Building the Kantorovich potential of five electrons on 7 sites of a triangular lattice

A finite lattice model has five electrons, at most two per site. Along two unit vectors at 60°, the sites are A (0,0), B (1,0), C (2,0), D (3,0), E (0,1), F (1,1), G (0,2):

  A B C D
   E F
    G

The Coulomb pair energy 120/r is rounded to w = 120, 69, 60, 45, 40 at squared distances r² = 1, 3, 4, 7, 9. A pair on one site has w = 360. The mean occupations are ρ = A 0.8, B 0.6, C 0.4, D 0.9, E 0.9, F 0.4, G 1. A plan is a mixture of configurations (lists of occupied sites) with these means, and V is the least mean repulsion of any plan. No quantum state with these occupations has less.

The pair energies are
    A   B   C   D   E   F   G
A 360 120  60  40 120  69  60
B     360 120  60 120 120  69
C         360 120  69 120  60
D             360  45  69  45
E                 360 120 120
F                     360 120
G                         360

Given any potential u on the sites, call a configuration's repulsion minus its sum of u its net energy. If c is the lowest of the 266 net energies, averaging gives V ≥ c + Σ u_i ρ_i. Start from the Hartree potential Σ_j w_ij ρ_j, rounded: u = A 616, B 639, C 542, D 553, E 728, F 609, G 670. The lowest is ABDEG, with c = 799 − 616 − 639 − 553 − 728 − 670 = −2407, so V ≥ −2407 + 3159.5 = 752.5.

If every lowest configuration has at most k electrons in a set S, but ρ(S) > k, raising u on S by δ gains δ(ρ(S) − k), until a fuller configuration ties. Each step scans many sets for an S with a large gain. It lists the configurations that are lowest, then one that ties with them soonest and its present net energy.
1. S = BCF has ρ = 1.4 but gets 1 from ABDEG. ABDFG has 2 there, at 772 − 616 − 639 − 553 − 609 − 670 = −2315, so δ = 92. Now u = (616, 731, 634, 553, 728, 701, 670), c = −2499, V ≥ 789.3.
2. S = ACEF has ρ = 2.5 but gets 2 from ABDEG, ABDFG. ACEFG has 4 there, at 918 − 616 − 634 − 728 − 701 − 670 = −2431, so δ = 68/2 = 34. Now u = (650, 731, 668, 553, 762, 735, 670), c = −2567, V ≥ 806.3.
3. S = CD has ρ = 1.3 but gets 1 from ABDEG, ABDFG, ACEFG. ACDEG has 2 there, at 739 − 650 − 668 − 553 − 762 − 670 = −2564, so δ = 3. Now u = (650, 731, 671, 556, 762, 735, 670), c = −2570, V ≥ 807.2.
4. S = DEF has ρ = 2.2 but gets 2 from ABDEG, ABDFG, ACDEG, ACEFG. BDEFG has 3 there, at 888 − 731 − 556 − 762 − 735 − 670 = −2566, so δ = 4. Now u = (650, 731, 671, 560, 766, 739, 670), c = −2578, V ≥ 808.

The lowest configurations can now be mixed into ρ, and such a plan attains the bound:
probability | configuration | repulsion | sum of u
0.3 | ABDEG | 120 + 40 + 120 + 60 + 60 + 120 + 69 + 45 + 45 + 120 = 799 | 3377
0.3 | ACDEG | 60 + 40 + 120 + 60 + 120 + 69 + 60 + 45 + 45 + 120 = 739 | 3317
0.2 | BDEFG | 60 + 120 + 120 + 69 + 45 + 69 + 45 + 120 + 120 + 120 = 888 | 3466
0.1 | ABDFG | 120 + 40 + 69 + 60 + 60 + 120 + 69 + 69 + 45 + 120 = 772 | 3350
0.1 | ACEFG | 60 + 120 + 69 + 60 + 69 + 120 + 60 + 120 + 120 + 120 = 918 | 3496
Hence V = 0.3·799 + 0.3·739 + 0.2·888 + 0.1·772 + 0.1·918 = 808, which is 771.71 below the mean field, ½Σ_ij w_ij ρ_i ρ_j = 1579.71. Relative to that 771.71, the gap was 7.2% initially, 2.4% after step 1, 0.22% after step 2 and 0.10% after step 3.

Since c doesn't depend on ρ, the same u is a tangent bound for every other density:
charge moved | tangent bound | exact | an optimal plan
0.2 from D to G | 808 + 0.2·110 = 830 | 875.9 | 0.3 ABDEG + 0.3 ACEFG + 0.1 ABDGG + 0.1 ACDEG + 0.1 BDEFG + 0.1 BDEGG
0.2 from F to B | 808 − 0.2·8 = 806.4 | 808 | 0.5 ABDEG + 0.2 BCDEG + 0.1 ABDFG + 0.1 ACDEG + 0.1 ACEFG
0.4 from D to F | 808 + 0.4·179 = 879.6 | 885.6 | 0.4 ACEFG + 0.2 ABDEG + 0.2 BDEFG + 0.1 ABDFG + 0.1 ABEFG
0.6 from A to G | 808 + 0.6·20 = 820 | 973.9 | 0.3 BDEFG + 0.3 BDEGG + 0.2 CDEGG + 0.1 ACDGG + 0.1 ACEFG